The head of the 2 ← 0 band of ¹³⁸Ba²⁹Si

For the ³Σ⁻ state of ¹³⁸Ba²⁹Si, with electron spin ignored, let ρ = r/(3.062 Å) > 0 be the scaled bond length and z = 1 − 1/ρ. At rotational quantum number J, in cm⁻¹,

H_J = 0.07509(−d²/dρ² + J(J + 1)/ρ²) + V, V = 147400z² − 168000z³ − 284000z⁴ − 190000z⁵ + 10000000z⁶.

The constant B = 0.07509 belongs to the reduced mass 23.945 u. V was fitted to B3LYP/def2-TZVPP energies from 2.77 to 3.50 Å (rms error 0.8 cm⁻¹ about its unrounded minimum) and made to keep a single well outside that range; the rounded numbers define H_J.

Its eigenvalues are E(v, J), v = 0, 1, …. The R branch has lines R(J) = E(2, J + 1) − E(0, J). Find a J at which they stop rising and turn back, and prove it. All claims are about this model, not about experiment.

Bounds, including derived ones, are rounded outwards (lower ones down, upper ones up). Widths come from the rounded bounds, not all of which are printed.

An uncertified grid solution has rotational constants B₀ = 0.0749172 and B₂ = 0.0742186. With m = J + 1 the lines are then near 415.65 + 0.1491358m − 0.0006986m², highest at J ≈ 105.7. The centrifugal term −4Dm³, with D = 0.07509²/147400 = 3.83×10⁻⁸, moves this to 102.2, and the grid's own lines peak at J = 101. A proof needs opposite signs for

R(101) − R(100) = E(2, 102) − E(2, 101) − E(0, 101) + E(0, 100),
R(102) − R(101) = E(2, 103) − E(2, 102) − E(0, 102) + E(0, 101).

Upper bounds alone decide neither. Sharp lower bounds up to v = 2 need a rough one on v = 3. Sturm's theorem gives V ≥ 116800z² on z < 1. This Kratzer potential has the exact levels 116800·(1 − g/n²), with g = 116800/0.07509 = 1555466.77 and n = v + ½ + √(g + (J + ½)²). Hence E(3, 100) ≥ 1400 (n = 1254.726208), E(3, 101) ≥ 1414.8 (n = 1254.806926), E(3, 102) ≥ 1429.8 (n = 1254.888438) and E(3, 103) ≥ 1445 (n = 1254.970744).

At J = 102, the 3 functions ρ^(1380 + k) exp(−1367ρ), k = 0, 1, 2, have Ritz values θ = 887.810, 1092.844, 1296.184, rounded up. The residuals (H − θᵢ)φᵢ of the Ritz vectors have the Gram matrix

G ≈ [8.590, −2.229, 1.535; −2.229, 33.78, −6.385; 1.535, −6.385, 82.70].

The distances to 1429.8 are d = 542.0, 337.0, 133.6. Lehmann's lower bounds are the eigenvalues of the matrix form of Temple's formula,

θᵢδᵢⱼ − Gᵢⱼ/√(dᵢdⱼ) ≈ [887.793, 0.005, −0.006; 0.005, 1092.743, 0.030; −0.006, 0.030, 1295.564],

namely E(0, 102) ≥ 887.793, E(1, 102) ≥ 1092.743 and E(2, 102) ≥ 1295.564.

The table's first two rows take their upper bounds from ρ^1380 to ρ^1382, times exp(−1367ρ), and each later row adds one power at either end. Widths of enclosures are relative to 2B = 0.15018, the spacing of lines near the band's origin. Bounds that are not printed are kept to 7 decimals. Lehmann's times leave out optimizing the Kratzer potential and the exponents.

lower bounds | width of E(0, 102) | width of E(2, 102) | R(101) − R(100) | R(102) − R(101) | time
Kratzer | 7680% | 33600% | [−62, 62] | [−62, 62] | 300 ms
Lehmann, 3 functions | 11% | 413% | [−0.7, 0.7] | [−0.7, 0.7] | 20 ms
Lehmann, 5 functions | 0.0035% | 404% | [−0.7, 0.7] | [−0.7, 0.7] | 30 ms
Lehmann, 7 functions | 6.7×10⁻⁵% | 0.32% | [−0.00005, 0.00094] | [−0.00160, −0.00062] | 30 ms
Lehmann, 9 functions | 6.7×10⁻⁵% | 0.018% | [0.000416, 0.000467] | [−0.001142, −0.001086] | 40 ms
Lehmann, 11 functions | 6.7×10⁻⁵% | 0.00013% | [0.0004419, 0.0004425] | [−0.0011133, −0.0011126] | 50 ms

Both signs are first decided with 9 functions. The last row gives

J | E(0, J) | E(2, J + 1) | R(J)
100 | [857.7005644, 857.7005645] | [1281.0713145, 1281.0713147] | [423.3707500, 423.3707503]
101 | [872.6754077, 872.6754078] | [1296.0466000, 1296.0466002] | [423.3711922, 423.3711925]
102 | [887.7953274, 887.7953275] | [1311.1654067, 1311.1654070] | [423.3700792, 423.3700796]

So the R branch of ¹³⁸Ba²⁹Si turns back at J = 101, about 7.72 cm⁻¹ above the band's origin. The rigid estimate 105.7 is 5 lines too late, and the corrected one, 102.2, is 1 line too late.

Gaps and ratios use the printed bounds unless stated. Intermediate decimals and uncertified values are each rounded from full precision, but the formula for the lines and both estimates of J use the printed constants.